Stretching zero-point energy of 1-fluoropropane

Consider the 7 bonds to hydrogen of 1-fluoropropane (SMILES CCCF), with the dihedral F–C–C–C near 60°, leaving out all other motion: 1 is C–H (1.106 Å, a = 1.97 Å⁻¹); 2 is C–H (1.104 Å, a = 1.96 Å⁻¹); 3 is C–H (1.105 Å, a = 1.94 Å⁻¹); 4 is C–H (1.104 Å, a = 1.95 Å⁻¹); 5 is C–H (1.101 Å, a = 1.93 Å⁻¹); 6 is C–H (1.103 Å, a = 1.94 Å⁻¹); 7 is C–H (1.101 Å, a = 1.93 Å⁻¹). With Δrᵢ a bond's extension and aᵢ its Morse parameter, let xᵢ = aᵢΔrᵢ ∈ ℝ, pᵢ = −i∂/∂xᵢ and yᵢ = 1 − exp(−xᵢ). Wilson's kinetic matrix and B3LYP/def2-SVP force constants, rounded and without couplings under 0.4%, give symmetric matrices g and f. In cm⁻¹, H = p·gp + y·fy, with

p·gp = 70.4p₁² + 69.7p₂² + 68.2(p₃² + p₆²) + 68.9p₄² + 67.5(p₅² + p₇²) − 3.4p₁p₂ − 3p₃p₄ − 3.2(p₅p₆ + p₅p₇ + p₆p₇),
y·fy = 33100y₁² + 33700y₂² + 34400y₃² + 34200y₄² + 35800y₅² + 34900y₆² + 36000y₇² + 620y₁y₂ + 450y₃y₄ + 370y₅y₆ + 330(y₅y₇ + y₆y₇).

Bound its lowest eigenvalue E. All claims are about this model, not about experiment.

Bounds, including any figure marked "at least", are rounded outwards (lower ones down, upper ones up); within lower bounds, ε and d·η/2 are rounded up, and the bonds' energies down. The percentages below come from the printed numbers.

Uncoupled, each bond would be a Morse oscillator with energy √(gᵢᵢfᵢᵢ) − gᵢᵢ/4, in all 1508.9124 + 1515.1839 + 1514.6419 + 1517.8255 + 1537.6346 + 1525.7332 + 1541.9707 = 10661.9022. Since |2gᵢⱼpᵢpⱼ| ≤ ε(gᵢᵢpᵢ² + gⱼⱼpⱼ²) for ε = |gᵢⱼ|/√(gᵢᵢgⱼⱼ), and likewise for f, paying for the cross terms leaves the shares (0.975, 0.975, 0.978, 0.978, 0.952, 0.952, 0.952) of the gᵢᵢ and (0.99, 0.99, 0.993, 0.993, 0.989, 0.989, 0.99) of the fᵢᵢ. So E ≥ 1482.59 + 1488.75 + 1492.76 + 1495.9 + 1492.31 + 1480.76 + 1497.28 = 10430.35, and with one quantum in bond 1 the next level is at least 13292.58.

Completing a square with any vector field F(x) gives p·gp ≥ div F − F·g⁻¹F. Take F = N(y − η) for a matrix N with diagonal d, so that div F = Σdᵢ(1 − yᵢ), and put η = f⁻¹d/2. What remains is a quadratic form, and

E ≥ tr N − d·η/2 whenever f − Nᵀg⁻¹N ⪰ 0.

For N = diag(1514.8, 1520.9, 1519.8, 1523.1, 1524.8, 1513.3, 1528.6) that matrix has the pivots 487, 2.87, 516, 1.58, 1320, 974, 0.351, and E ≥ 10645.3 − 116.10. The choice N = √(gf) makes the matrix vanish. Its trace is half the sum of the harmonic frequencies 3035.0, 3042.4, 3042.7, 3082.4, 3090.2, 3124.4, 3143.5, which before their rounding is at least 10780.309. It has d = (1526.30, 1532.39, 1531.54, 1534.90, 1554.19, 1542.46, 1558.53) and η = (0.0228, 0.0225, 0.0221, 0.0223, 0.0215, 0.0219, 0.0214), whose unrounded values give d·η/2 ≤ 119.032.

From above, take the product of exp(−bᵢ(1 − mᵢ)xᵢ + bᵢyᵢ), with b = (21.68, 21.99, 22.46, 22.28, 23.03, 22.62, 23.09) and means ⟨y⟩ = m = (0.0228, 0.0225, 0.0221, 0.0223, 0.0215, 0.0219, 0.0215). Its energy is 5271.77 (kinetic) + 5272.14 (variances) + 119.03 (m·fm). Ritz's method multiplies it by polynomials in y. Each distance below is to the best opposite bound, 10661.291147 or 10661.291149, relative to the anharmonic correction 119.032.

method | bound | distance | time
N diagonal | ≥ 10529.20 | 111% | 30 ms
N on bonds that meet (17 entries) | ≥ 10661.277 | 0.012% | 30 ms
N full (49 entries) | ≥ 10661.277 | 0.012% | 10 ms
degree 0 (1 function) | ≤ 10663.0 | 1.4% | 40 ms
degree 2 (36 functions) | ≤ 10661.317 | 0.022% | 50 ms
degree 4 (330 functions) | ≤ 10661.291187 | 3.4×10⁻⁵% | 60 ms
degree 6 (1716 functions) | ≤ 10661.291149 | 1.7×10⁻⁶% | 100 ms

Temple's inequality, with the variance 0.002454 at degree 6 and the next level's bound 13292.58, gives E ≥ 10661.291147. That beats the full N. So 10661.291147 ≤ E ≤ 10661.291149 for 1-fluoropropane, and the uncoupled value is too high by at least 0.61.

Forcing some entries of N to zero, and maximizing its trace again, shows what the 5 kinds of pair with the largest |NᵢⱼNⱼᵢ| are worth; the loss is the fall in the lower bound. Couplings are relative to the geometric mean of the diagonal, and the correlation of the y's is the Ritz state's.

pairs | bonds | in g | in f | correlation | loss
(5,7) | C–H, C–H | −0.024 | 0.005 | −0.014 | 29
(6,7) | C–H, C–H | −0.024 | 0.005 | −0.014 | 29
(5,6) | C–H, C–H | −0.024 | 0.005 | −0.014 | 28
(3,4) | C–H, C–H | −0.022 | 0.007 | −0.014 | 23
(1,2) | C–H, C–H | −0.024 | 0.009 | −0.017 | 22

For other masses, recalculate the full N, and the Ritz value at degree 6 with b and m adapted to the new g. A deuteron on bond 1 makes g₁₁ = 37.97 and 10263.713 ≤ E ≤ 10263.727. A deuteron on bond 2 makes g₂₂ = 37.6 and 10262.124 ≤ E ≤ 10262.138. A deuteron on bond 3 makes g₃₃ = 36.75 and 10261.638 ≤ E ≤ 10261.652. A deuteron on bond 4 makes g₄₄ = 37.12 and 10260.718 ≤ E ≤ 10260.732. A deuteron on bond 5 makes g₅₅ = 36.37 and 10255.260 ≤ E ≤ 10255.274. A deuteron on bond 6 makes g₆₆ = 36.75 and 10258.504 ≤ E ≤ 10258.519. A deuteron on bond 7 makes g₇₇ = 36.37 and 10254.113 ≤ E ≤ 10254.127. In this model deuterium therefore prefers bond 7 (C–H), by at least 1.1 cm⁻¹.

Gaps and ratios use the printed bounds unless stated. Intermediate decimals and uncertified values are each rounded from full precision. The final lower bound is from Temple's inequality.